Ground-state bootstrap of three planar rotors with chiral coupling

The angles φⱼ have period 2π, and nⱼ = −i ∂/∂φⱼ has no cut-off. H = n₁² + n₂² + n₃² + V, with
  V = sin(φ₁ − φ₃) + sin(φ₂ − φ₃) − 6 cos 3φ₁ − 6 cos 3φ₂ − 6 cos 3φ₃.
Bound the ground energy E₀ on both sides.

Bounds are rounded outwards (lower ones down, upper ones up). Gaps and growth factors come from the printed numbers.

The ground state is invariant under (φ₁, φ₂) → (φ₂, φ₁). For an angle θ, write i[H, θ] = 2κm with [θ, m] = i, and V′ = i[m, V]. The stationarity of m sin tθ is the recursion 2κt⟨m cos tθ m⟩ = ⟨V′ sin tθ⟩ − ½κt³⟨cos tθ⟩. For instance, at t = 1:
  θ = 3φ₁: κ = 9, m = (1/3)n₁, V′ = (cos(φ₁ − φ₃) + 18 sin 3φ₁)/3
    ⟨m cos θ m⟩ = (18 − 27⟨cos 3φ₁⟩ + ⟨sin(2φ₁ + φ₃)⟩ + ⟨sin(4φ₁ − φ₃)⟩ − 18⟨cos 6φ₁⟩)/108
  θ = φ₁ − φ₃: κ = 2, m = 0.5n₁ − 0.5n₃, V′ = cos(φ₁ − φ₃) + 0.5 cos(φ₂ − φ₃) + 9 sin 3φ₁ − 9 sin 3φ₃
    ⟨m cos θ m⟩ = (−4⟨cos(φ₁ − φ₃)⟩ + ⟨sin(φ₁ − φ₂)⟩ + 18⟨cos(2φ₁ + φ₃)⟩ + 18⟨cos(φ₁ + 2φ₃)⟩ + 2⟨sin(2φ₁ − 2φ₃)⟩ + ⟨sin(φ₁ + φ₂ − 2φ₃)⟩ − 18⟨cos(4φ₁ − φ₃)⟩ − 18⟨cos(φ₁ − 4φ₃)⟩)/16
  θ = 3φ₃: κ = 9, m = (1/3)n₃, V′ = (−cos(φ₁ − φ₃) − cos(φ₂ − φ₃) + 18 sin 3φ₃)/3
    ⟨m cos θ m⟩ = (18 − ⟨sin(φ₁ + 2φ₃)⟩ − ⟨sin(φ₂ + 2φ₃)⟩ − 27⟨cos 3φ₃⟩ + ⟨sin(φ₁ − 4φ₃)⟩ + ⟨sin(φ₂ − 4φ₃)⟩ − 18⟨cos 6φ₃⟩)/108

For a real periodic F, H is the local energy ε = (H exp F)/exp F plus a positive form in the operators ∂ⱼ − ∂ⱼF. Take
  F = −0.11 sin(φ₁ − φ₃) − 0.11 sin(φ₂ − φ₃) + 0.44 cos 3φ₁ + 0.44 cos 3φ₂ + 0.45 cos 3φ₃
  ∂₁F = −0.11 cos(φ₁ − φ₃) − 1.32 sin 3φ₁
  ∂₂F = −0.11 cos(φ₂ − φ₃) − 1.32 sin 3φ₂
  ∂₃F = 0.11 cos(φ₁ − φ₃) + 0.11 cos(φ₂ − φ₃) − 1.35 sin 3φ₃
  ε = −2.67785 + 0.78 sin(φ₁ − φ₃) − 0.0121 cos(φ₁ − φ₂) + 0.78 sin(φ₂ − φ₃) − 2.04 cos 3φ₁ − 0.1452 sin(2φ₁ + φ₃) + 0.1485 sin(φ₁ + 2φ₃) − 2.04 cos 3φ₂ − 0.1452 sin(2φ₂ + φ₃) + 0.1485 sin(φ₂ + 2φ₃) − 1.95 cos 3φ₃ − 0.0121 cos(2φ₁ − 2φ₃) − 0.0121 cos(φ₁ + φ₂ − 2φ₃) − 0.0121 cos(2φ₂ − 2φ₃) − 0.1452 sin(4φ₁ − φ₃) − 0.1485 sin(φ₁ − 4φ₃) − 0.1452 sin(4φ₂ − φ₃) − 0.1485 sin(φ₂ − 4φ₃) + 0.8712 cos 6φ₁ + 0.8712 cos 6φ₂ + 0.91125 cos 6φ₃
A sum of squares proves ε ≥ −8.8, so E₀ ≥ −8.8.

At level L, an operator O combines products of up to L of V's exponentials, and of up to L − 1 with one nⱼ. Every state has ⟨O†O⟩ ≥ 0, and the ground state is stationary and has ⟨O†[H, O]⟩ ≥ 0 too. The least and greatest ⟨H⟩ that they allow bound E₀, by exactly checked semidefinite duals. The gap is from the lower bound to the best trial energy, relative to the energy gained from V, −E₀ ≈ 6.05.

L | operators | lower, from ⟨O†O⟩ alone | lower | upper | gap | seconds
1 | 14 | −8.71 | −7.85 | none | 0.30 | 0.1
2 | 94 | −6.32 | −6.131 | −0.92 | 0.014 | 81

Trial states give E₀ ≤ −6.01 (a product state) and E₀ ≤ −6.049 (all |nⱼ| ≤ 13). With constraints left out at level 2:

restriction | lower | distance from the best trial energy grows by
no exponential multiplies an nⱼ | −6.48 | ×5.3
⟨O†[H, O]⟩ ≥ 0 only at level 1, stationarity kept | −6.27 | ×2.7
no new operator uses 3φ₃ | −6.43 | ×4.6

The constraints bound other means too. The last two columns are uncertified.

mean of | certified at level 2, with ⟨H⟩ ≤ the trial energy | an optimum of ⟨O†O⟩ ≥ 0 at level 1 | product state
sin(φ₁ − φ₃) | [−0.77, −0.57] | −0.85 | −0.73
cos 3φ₁ | [0.509, 0.578] | 0.59 | 0.55

The harmonic approximation min V + ½Σω, with min V ≈ −19.745 and ω ≈ 10.39, 10.47, 10.64, gives −3.995, which is provably too high.